Bounds on the spread of a π₁ hole in 3-aminophenol

3-Aminophenol, C₆H₇NO, is the planar ring C(OH)–CH–C(NH₂)–CH–CH–CH, numbered 1 to 6 in that order, with O7 on C1 and N8 on C3. The ring atoms lie on a circle in the yz plane, with z pointing from its centre to C1 and numbers increasing from +z towards +y, and outside bonds are radial (120° angles within substituents, O–H turned towards the next ring atom). It has C1–C2 = 1.41, C2–C3 = 1.41, C3–C4 = 1.41, C4–C5 = 1.39, C5–C6 = 1.40, C6–C1 = 1.40, C1–O7 = 1.35, C3–N8 = 1.38, O–H = 0.97, C–H = 1.09 and N–H = 1.01 Å. Ĥ is the Coulomb Hamiltonian of 10 π electrons (48 more are frozen) in 8 orbitals: π₁² π₂² π₃² π₄² π₅² of Hartree–Fock (RHF) in cc-pVDZ, and the 3 virtual π combinations closest to the STO-3G space. Its rounded integrals define a finite-basis problem, not the continuum one. Energies are in eV, with totals counted from E(RHF) = −360.617 Eh. The Fock levels are π₁ −15.83 (61% on O7), π₂ −14.05 (38% on N8), π₃ −11.53 (32% on N8), π₄ −8.59 (42% on C2), π₅ −7.55 (32% on C6), π₆ 6.82 (36% on C5), π₇ 7.30 (34% on C3) and π₈ 13.00. Percentages are uncertified weights of orbitals on atoms and, below, of vectors in excitations i → a of the RHF determinant (only the largest are listed).

ψ is the lowest of 1176 ¹A′ states (in Cs). An electron is suddenly removed from π₁. Bound the probability F(t) that the ion is left less than t above ψ, from k Lanczos steps on the normalized hole state. Their diagonal and off-diagonal elements a_k and b_k are fixed by its first 2k energy moments (ψ comes from an untimed, verified diagonalization). Bounds are rounded outwards. Widths are taken from the printed bounds; other table entries, intermediate steps and diagnostics use unrounded values.

The π₁ spin orbital has occupation 0.9958, and its hole spreads over 2352 ²A″ states with mean a₁ = 15.819, against Koopmans' 15.83. The variance, b₁² = 3.715², is 22% π₁ π₄ → π₇, 15% π₁ π₅ → π₆ and 5.8% π₁ π₃ → π₆. By Cantelli, F(12) ≤ 3.715²/(3.715² + 3.819²) ≈ 0.487 and F(24) ≥ 8.181²/(3.715² + 8.181²) > 0.828.

With a₂ = 29.544 and b₂ = 8.658, the orthonormal polynomials at t = 18 are p₁ = 2.181/3.715 = 0.5871 and p₂ = (−11.544×0.5871 − 3.715)/8.658 = −1.2119. So a line at 18 can hold at most 1/(1 + 0.5871² + 1.2119²) ≈ 0.356. It does so when the Lanczos matrix is extended to 3×3 with the diagonal element 18 − 8.658×0.5871/(−1.2119) ≈ 22.2, which gives the rounded weights 0.6205 at 13.8, 0.3554 at 18 and 0.0241 at 35.8. By the Chebyshev–Markov–Stieltjes inequalities, its weight below t, without and with that line, encloses the true one: F(18) is in [0.620, 0.977]. No gap is needed.

The chain goes on with (a, b) = (33.7, 9.0), (34.4, 16.4), …, and 32 steps take 140 ms. The table bounds F(t), and its last row the most that any cell of a fine partition of the energy axis can hold:
t | k = 1 | k = 2 | k = 4 | k = 8 | k = 16 | k = 32
12 | [0, 0.487] | [0, 0.209] | [0, 0.042] | [0, 0.026] | [0, 0.007] | [0, 0.003]
14 | [0, 0.807] | [0, 0.694] | [0, 0.538] | [0, 0.493] | [0, 0.364] | [0.003, 0.195]
15 | [0, 0.954] | [0, 0.952] | [0.130, 0.903] | [0.207, 0.886] | [0.424, 0.842] | [0.608, 0.789]
16 | [0.002, 1] | [0.173, 0.970] | [0.555, 0.916] | [0.618, 0.902] | [0.691, 0.877] | [0.727, 0.856]
17 | [0.091, 1] | [0.444, 0.974] | [0.708, 0.927] | [0.744, 0.915] | [0.768, 0.903] | [0.808, 0.884]
18 | [0.256, 1] | [0.620, 0.977] | [0.771, 0.938] | [0.797, 0.926] | [0.820, 0.917] | [0.849, 0.903]
20 | [0.558, 1] | [0.783, 0.982] | [0.826, 0.963] | [0.848, 0.948] | [0.878, 0.932] | [0.893, 0.923]
24 | [0.828, 1] | [0.883, 0.992] | [0.893, 0.989] | [0.908, 0.981] | [0.918, 0.972] | [0.926, 0.961]
any one line | ≤ 1 | ≤ 0.96 | ≤ 0.89 | ≤ 0.85 | ≤ 0.79 | ≤ 0.73

Diagonalization (uncertified) finds the main lines 0.66 at 14.33 (61% π₁ hole), 0.092 at 15.36 (30% π₄ π₅ → π₆), 0.064 at 16.45 (18% π₄² → π₆) and 0.014 at 17.99 (12% π₃ π₄ → π₇). The widest interval left, at t = 14, is 0.33 eV from the line at 14.33. By k = 32, at least 27% of the π₁ hole is provably outside its strongest line.

For each hole, the same bounds on F at a window's two ends bound the weight in it:
hole | occupation | a₁ | b₁ | k | heaviest Ritz line | window | weight in it
π₁ | 0.996 | 15.82 | 3.71 | 32 | 0.713 at 14.35 | 12 to 16 | [0.725, 0.856]
π₂ | 0.993 | 14.11 | 3.51 | 32 | 0.713 at 12.61 | 11 to 15 | [0.814, 0.858]
π₃ | 0.988 | 11.73 | 3.37 | 32 | 0.816 at 10.47 | 8 to 12 | [0.818, 0.821]
π₄ | 0.968 | 9.19 | 3.26 | 32 | 0.925 at 8.35 | 6 to 10 | [0.925, 0.926]
π₅ | 0.970 | 8.08 | 3.35 | 32 | 0.935 at 7.28 | 5 to 9 | [0.935, 0.936]